Order of two Bloch levels at Γ in a hexagonal lattice with space group P6/mmm

A particle in the infinite continuum has H = −∇² + V, with

V = 0.2 C₁ + 0.1 C₂
C₁ = cos z
C₂ = [cos x + cos y + cos(x − y)] cos 2z

The coordinates are the phases bᵢ·r of the cell's reciprocal basis, so ∇² = ∂x² + ∂x∂y + ∂y² + 0.25∂z², with energies in units of ħ²b₁²/2m. Reciprocal vectors G = (h, j, l) have integer entries, and |G|² = h² + hj + j² + 0.25l².

At Bloch vector k = (0, 0, 0), sector A is even under (x, y, z) → (x, y, −z) and (y, x, z), and odd under (−y, −x, z). Sector B is even under (x, y, −z), and odd under (−x + y, y, z) and (x − y, −y, z). Bound their lowest levels, E_A and E_B, and Δ = E_B − E_A.

Bounds are rounded outwards (lower ones down, upper ones up). Percentages, and bounds on Δ for this V, come from the printed numbers.

Term by term V ≥ −(0.2×1 + 0.1×3) = −0.5, and subdividing the cell proves V ≥ v = −0.351.

Sector A has symmetrized waves of kinetic energy 1, 1.25, 2, …, of which 13 are needed.

function | kinetic energy t | mean square
f₁ = sin x + sin y | 1 | 1
f₂ = sin x cos z + sin y cos z | 1.25 | 1/2
f₃ = sin x cos 2z + sin y cos 2z | 2 | 1/2
f₄ = sin(2x − y) cos z − sin(x − 2y) cos z | 3.25 | 1/2
f₅ = sin(x + y) cos z | 3.25 | 1/4
f₆ = sin x cos 3z + sin y cos 3z | 3.25 | 1/2
f₇ = sin(2x − y) cos 2z − sin(x − 2y) cos 2z | 4 | 1/2
f₈ = sin(x + y) cos 2z | 4 | 1/4
f₉ = sin 2x cos z + sin 2y cos z | 4.25 | 1/2
f₁₀ = sin 2x cos 2z + sin 2y cos 2z | 5 | 1/2
f₁₁ = sin(2x − y) cos 3z − sin(x − 2y) cos 3z | 5.25 | 1/2
f₁₂ = sin(x + y) cos 3z | 5.25 | 1/4
f₁₃ = sin 2x cos 3z + sin 2y cos 3z | 6.25 | 1/2

C₁f₁ = f₂
C₂f₁ = (1/2) f₃ + (1/2) f₇ + f₈ + (1/2) f₁₀
Vf₁ = 0.2 f₂ + 0.05 f₃ + 0.05 f₇ + 0.1 f₈ + 0.05 f₁₀
C₁f₂ = (1/2) f₁ + (1/2) f₃
C₂f₂ = (1/4) f₂ + (1/4) f₄ + (1/2) f₅ + (1/4) f₆ + (1/4) f₉ + (1/4) f₁₁ + (1/2) f₁₂ + (1/4) f₁₃
Vf₂ = 0.1 f₁ + 0.025 f₂ + 0.1 f₃ + 0.025 f₄ + 0.05 f₅ + 0.025 f₆ + 0.025 f₉ + 0.025 f₁₁ + 0.05 f₁₂ + 0.025 f₁₃

So f₁ has energy θ = 1, and squared couplings (after normalization) w₂ = 0.2²/2 = 0.02, w₃ = 0.05²/2 = 0.00125, w₇ = 0.05²/2 = 0.00125, w₈ = 0.1²/4 = 0.0025 and w₁₀ = 0.05²/2 = 0.00125. Orthogonal to f₁ and f₂, H ≥ t + v ≥ 2 − 0.351 = 1.649. So E = 0.938 is a lower bound if the Schur complement of H − E on f₁ and f₂ is nonnegative. Each other function lowers that by at most the product of its couplings over t + v − E, which leaves [[a, b], [b, c]], with
a = 0.062 − 0.00125/0.711 − 0.00375/2.711 − 0.00125/3.711 ≥ 0.0585
c = 0.1685 − 0.005/0.711 − 0.00125/1.961 − 0.0003125/2.961 − 0.0009375/3.961 − 0.0003125/4.961 ≥ 0.1604
|b| = |0.1 − 0.0025/0.711| ≤ 0.0965
As a > 0 and ac ≥ b², E_A ≥ 0.938. From above, f₁ + u f₂ has energy (1 + 0.2 u + 0.6375 u²)/(1 + 0.5 u²), and u = −0.6 gives E_A ≤ 0.941.

Sector B starts at t = 1, 1.25, 2, …, of which ten are needed.

function | t | mean square
g₁ = cos x − cos(x − y) | 1 | 1
g₂ = cos x cos z − cos(x − y) cos z | 1.25 | 1/2
g₃ = cos x cos 2z − cos(x − y) cos 2z | 2 | 1/2
g₄ = cos(x − 2y) cos z − cos(x + y) cos z | 3.25 | 1/2
g₅ = cos x cos 3z − cos(x − y) cos 3z | 3.25 | 1/2
g₆ = cos(x − 2y) cos 2z − cos(x + y) cos 2z | 4 | 1/2
g₇ = cos 2x cos z − cos(2x − 2y) cos z | 4.25 | 1/2
g₈ = cos 2x cos 2z − cos(2x − 2y) cos 2z | 5 | 1/2
g₉ = cos(x − 2y) cos 3z − cos(x + y) cos 3z | 5.25 | 1/2
g₁₀ = cos 2x cos 3z − cos(2x − 2y) cos 3z | 6.25 | 1/2

C₁g₁ = g₂
C₂g₁ = −(1/2) g₃ − (1/2) g₆ + (1/2) g₈
Vg₁ = 0.2 g₂ − 0.05 g₃ − 0.05 g₆ + 0.05 g₈
C₁g₂ = (1/2) g₁ + (1/2) g₃
C₂g₂ = −(1/4) g₂ − (1/4) g₄ − (1/4) g₅ + (1/4) g₇ − (1/4) g₉ + (1/4) g₁₀
Vg₂ = 0.1 g₁ − 0.025 g₂ + 0.1 g₃ − 0.025 g₄ − 0.025 g₅ + 0.025 g₇ − 0.025 g₉ + 0.025 g₁₀

Here θ = 1, and w₂ = 0.2²/2 = 0.02, w₃ = 0.05²/2 = 0.00125, w₆ = 0.05²/2 = 0.00125 and w₈ = 0.05²/2 = 0.00125. Keeping g₁ and g₂, with E = 0.922 below 2 − 0.351:
a = 0.078 − 0.00125/0.727 − 0.00125/2.727 − 0.00125/3.727 ≥ 0.0754
c = 0.1515 − 0.005/0.727 − 0.000625/1.977 − 0.0003125/2.977 − 0.0003125/3.977 − 0.0003125/4.977 ≥ 0.144
|b| = |0.1 + 0.0025/0.727| ≤ 0.1035
As a > 0 and ac ≥ b², E_B ≥ 0.922. From above, g₁ + u g₂ has energy (1 + 0.2 u + 0.6125 u²)/(1 + 0.5 u²), and u = −0.68 gives E_B ≤ 0.932.

So far −0.019 ≤ Δ ≤ −0.006, which already puts B lower. Now let P project on a sector's n functions of least kinetic energy, listed above or not. Ritz's upper bound ignores the rest. Schur's lower bound keeps the couplings to them, but lowers V to −0.351 among them. Aronszajn's lowers W = V + 0.351 ≥ 0 to WP(PWP)⁻¹PW, and also bounds the second level, which Temple's inequality needs.

sector | n | Ritz (upper) | Schur | Aronszajn | Temple | (upper − best lower)/splitting | time
A | 1 | 1.00 | 0.79 | 0.83 | 0.77 | 1302% | 5 ms
A | 3 | 0.9403 | 0.9384 | 0.9384 | 0.9266 | 15% | 4 ms
A | 8 | 0.9401 | 0.9384 | 0.9384 | 0.9273 | 13% | 4 ms
A | 22 | 0.93859704 | 0.93859676 | 0.93859677 | 0.93859156 | 0.0021% | 5 ms
B | 1 | 1.00 | 0.79 | 0.83 | 0.79 | 1302% | 4 ms
B | 3 | 0.92644 | 0.92546 | 0.92547 | 0.91848 | 7.4% | 4 ms
B | 8 | 0.92590 | 0.92551 | 0.92552 | 0.92197 | 2.9% | 5 ms
B | 21 | 0.92554295 | 0.92554242 | 0.92554242 | 0.92553261 | 0.0041% | 5 ms
B | 47 | 0.92554245 | 0.92554244 | 0.92554244 | 0.92554236 | 7.7×10⁻⁵% | 9 ms

Hence −0.01305460 ≤ Δ ≤ −0.01305432, and B is lower. Among all the levels at this k (uncertified), E_A is shared by bands 8 and 9 and E_B is shared by bands 6 and 7.

First-order perturbation theory gives Δ = 0, missing the splitting. Second order gives 1 − 0.02/0.25 − 0.00125/1 − 0.00375/3 − 0.00125/4 ≈ 0.9172 for A, which is provably too low, by about 164% of |Δ|. For B it gives 1 − 0.02/0.25 − 0.00125/1 − 0.00125/3 − 0.00125/4 ≈ 0.9180, which is provably too low, by about 58% of |Δ|.

By Hellmann–Feynman, ⟨C⟩ is a level's slope in that term's amplitude. Every term has mean 0 in f₁ and g₁. The means in the converged states are uncertified, and the last column is proved.

term | mean in state A | in state B | Δ without the term
C₁ | −0.51 | −0.60 | [0.000838, 0.000839]
C₂ | 0.01 | −0.11 | [−0.000001, 0.000001]

Removing C₁ reverses the order.